The first heavy-hole miniband of a Ge/SiGe superlattice with three layers in 8 nm

At zero in-plane momentum, a heavy hole's envelope u(z) has H = −(d/dz) p (d/dz) + V, with p = (38.1/m) meV nm² for a relative mass m. These model layers repeat without end:

layer | material | d (nm) | V (meV) | m
1 | Si0.3Ge0.7 | 2 | 210 | 0.22
2 | Ge | 5 | 0 | 0.2
3 | Si0.15Ge0.85 | 1 | 100 | 0.21

Enclose miniband 1 for all Bloch vectors, in meV.

All bounds are rounded outwards (lower ones down, upper ones up). Widths, gaps and percentages come from the printed bounds.

A free (Neumann) cut lets u jump, so it can only lower the levels. A hard (Dirichlet) one forces u = 0, and can only raise them. Neither leaves any dependence on the Bloch vector. Cutting all three interfaces leaves boxes with levels V + p(jπ/d)², from j = 0 if free and j = 1 if hard. Here p ≈ 173, 190.5, 181.43 and pπ²/d² ≈ 427, 75.2, 1791. Rounded outwards, the free levels start 0, 75 and the hard ones 76, 301.

Each level is certified by a count. A layer's solution with end values u and w gives ⟨H − E⟩ = a(u² + w²) − 2buw, where q = √(|E − V|/p), a = pq cot qd and b = pq/sin qd (hyperbolic if E < V). Adding these forms gives an exact Schur complement, a cyclic matrix in which neighbouring interfaces couple by −b (the last by +b if u is antiperiodic). So the levels below E number Σ ⌊qd/π⌋, over layers with E > V, plus that matrix's negative pivots (Wittrick–Williams).

By Floquet theory the bottom of miniband 1 is the first periodic level. At E = 32, with p and q unrounded in the later columns:

layer | E − V | q | qd | a | b
1 | −178 | 1.0138 | 2.028 | 181.767 | 47.043
2 | 32 | 0.4099 | 2.049 | −40.496 | 87.954
3 | −68 | 0.6122 | 0.612 | 203.548 | 170.572

From the interface before layer 1, the diagonal is 385.315, 141.271, 163.052 and the corner entry −170.572. These rounded entries have pivots 385, 136, 0.23, of the same signs as the exact ones, so the count is 0 + 0 = 0 and the bottom is above 32.

The top of miniband 1 is the first antiperiodic level. At E = 37.2:

layer | E − V | q | qd | a | b
1 | −172.8 | 0.9989 | 1.998 | 179.475 | 47.806
2 | 37.2 | 0.4419 | 2.209 | −62.508 | 104.851
3 | −62.8 | 0.5883 | 0.588 | 201.894 | 171.370

From the interface before layer 1, the diagonal is 381.369, 116.967, 139.386 and the corner entry 171.370. These rounded entries have pivots 381, 111, −0.25, of the same signs as the exact ones, so the count is 0 + 1 = 1 and the top is below 37.2.

Bisecting on the same count gives the levels for each choice of cut:

cut at | bottom ≥ | top ≤ | excess over the last row's width | time
every interface | 0 | 76 | 1367% | –
middle of layer 1 only | 31.62 | 37.55 | 14% | 46 ms on average
middle of layer 2 only | 30.8 | 113.6 | 1498% | –
middle of layer 3 only | 22.7 | 44.3 | 317% | –
no cut | 32.01 | 37.19 | – | 28 ms

The free cut in layer 1 loses about 0.39 at the bottom. Adding γu² just after it and subtracting γu² just before it changes nothing in the uncut crystal, but makes the bound 31.91 at γ = 22, 32.01 at γ = 45 and 31.48 at γ = 89 meV nm. These γ are chosen from the uncut crystal's edge state, as about half, once and twice its p(du/dz)/u ≈ 44.7 there.

With no cut, the bottom is also at most 32.02 and the top at least 37.18, so the width lies in [5.16, 5.18]. Miniband 2 starts in [116.96, 116.97], so the gap above lies in [79.77, 79.79].